Local energies for the transverse-field Ising model on a triangle with a tail

The bonds ⟨ij⟩ are 1–2, 1–3, 2–3, 3–4. With Pauli matrices, H = Σ J ZᵢZⱼ − Σ h Xᵢ. Enclose the lowest eigenvalue E₀ for
  (a) J = −2 on 1–2, 3–4 and −3 elsewhere; h = 2 on sites 1, 2 and 4 elsewhere
  (b) J = −2 on 3–4 and −1 elsewhere; h = 1 on site 4 and 4 elsewhere

Bounds are rounded outwards (lower ones down, upper ones up). Percentages come from the rounded numbers as printed.

(a) No off-diagonal element is positive, so by Perron–Frobenius some ground state is nonnegative and has every symmetry. Up to the site permutation (1 2), and flipping all spins, the amplitudes (with their weights) are ψ₁ on ↑↑↑↑ (2), ψ₂ on ↓↑↑↑ (4), ψ₃ on ↑↑↓↑ (2), ψ₄ on ↑↑↑↓ (2), ψ₅ on ↓↓↑↑ (2), ψ₆ on ↓↑↓↑ (4). The weight w counts the configurations that share an amplitude. H is symmetric for the squared norm Σ wψ², and ⟨H⟩ = Σ wψ(Hψ)/Σ wψ². On the amplitudes, H acts as
  (Hψ)₁ = −10ψ₁ − 4ψ₂ − 4ψ₃ − 4ψ₄
  (Hψ)₂ = −2ψ₁ − 2ψ₅ − 8ψ₆
  (Hψ)₃ = −4ψ₁ + 6ψ₃ − 4ψ₅ − 4ψ₆
  (Hψ)₄ = −4ψ₁ − 6ψ₄ − 4ψ₅ − 4ψ₆
  (Hψ)₅ = −4ψ₂ − 4ψ₃ − 4ψ₄ + 2ψ₅
  (Hψ)₆ = −8ψ₂ − 2ψ₃ − 2ψ₄ + 4ψ₆
The row sums are −22, −12, −6, −18, −10, −8, so E₀ ≥ −22 (Gershgorin).

For any positive ψ, the lowest level is a weighted average of the entry-by-entry ratios Hψ/ψ, as the overlap of ψ with that nonnegative ground state shows. So the least ratio is a lower bound (Barta), while ⟨H⟩ is an upper bound. ψ = (3, 1, 1, 2, 1, 1) gives Hψ = (−46, −16, −14, −32, −14, −10), with ratios of about −15.33, −16, −14, −16, −14, −10. The least gives E₀ ≥ −16, and ⟨H⟩ = (−276 − 64 − 28 − 128 − 28 − 40)/(18 + 4 + 2 + 8 + 2 + 4) = −282/19 ≤ −14.8421.

ψ = (16, 5, 5, 11, 5, 4) gives Hψ = (−244, −74, −70, −166, −74, −56), with ratios of about −15.25, −14.8, −14, −15.09, −14.8, −14. The least gives E₀ ≥ −61/4 = −15.25, and ⟨H⟩ = (−7808 − 1480 − 700 − 3652 − 740 − 896)/(512 + 100 + 50 + 242 + 50 + 64) = −7638/509 ≤ −15.0058.

ψ = (89, 26, 26, 60, 27, 20) gives Hψ = (−1338, −392, −388, −904, −394, −300), with ratios of about −15.03, −15.08, −14.92, −15.07, −14.59, −15. The least gives E₀ ≥ −196/13 ≥ −15.0770, and ⟨H⟩ = (−238164 − 40768 − 20176 − 108480 − 21276 − 24000)/(15842 + 2704 + 1352 + 7200 + 1458 + 1600) ≤ −15.0173.

Hence −15.0770 ≤ E₀ ≤ −15.0173, a gap of 1.2% of the trial energy's depth below the best unsymmetrized configuration (at −10). Numerically (uncertified) E₀ ≈ −15.0180, so the lower bound has 99% of the slack.

(b) Now
  (Hψ)₁ = −5ψ₁ − 8ψ₂ − 4ψ₃ − ψ₄
  (Hψ)₂ = −4ψ₁ − ψ₂ − 4ψ₅ − 5ψ₆
  (Hψ)₃ = −4ψ₁ + 3ψ₃ − ψ₅ − 8ψ₆
  (Hψ)₄ = −ψ₁ − ψ₄ − 4ψ₅ − 8ψ₆
  (Hψ)₅ = −8ψ₂ − ψ₃ − 4ψ₄ − ψ₅
  (Hψ)₆ = −5ψ₂ − 4ψ₃ − 4ψ₄ + 3ψ₆
The row sums are −18, −14, −10, −14, −14, −10, so E₀ ≥ −18.

ψ = (4, 3, 2, 3, 3, 2) gives Hψ = (−55, −41, −29, −35, −41, −29), with ratios of about −13.75, −13.67, −14.5, −11.67, −13.67, −14.5. The least gives E₀ ≥ −29/2 = −14.5, and ⟨H⟩ = (−440 − 492 − 116 − 210 − 246 − 232)/(32 + 36 + 8 + 18 + 18 + 16) = −217/16 = −13.5625.

ψ = (13, 10, 7, 9, 10, 7) gives Hψ = (−182, −137, −97, −118, −133, −93), with ratios of about −14, −13.7, −13.86, −13.11, −13.3, −13.29. The least gives E₀ ≥ −14, and ⟨H⟩ = (−4732 − 5480 − 1358 − 2124 − 2660 − 2604)/(338 + 400 + 98 + 162 + 200 + 196) = −9479/697 ≤ −13.5997.

ψ = (82, 61, 43, 51, 59, 41) gives Hψ = (−1121, −830, −586, −697, −794, −558), with ratios of about −13.67, −13.61, −13.63, −13.67, −13.46, −13.61. The least gives E₀ ≥ −1121/82 ≥ −13.6708, and ⟨H⟩ = (−183844 − 202520 − 50396 − 71094 − 93692 − 91512)/(13448 + 14884 + 3698 + 5202 + 6962 + 6724) ≤ −13.6112.

Hence −13.6708 ≤ E₀ ≤ −13.6112, a gap of 0.69% of the trial energy's depth below the best unsymmetrized configuration (at −5). Numerically E₀ ≈ −13.6116, so the lower bound has over 99% of the slack.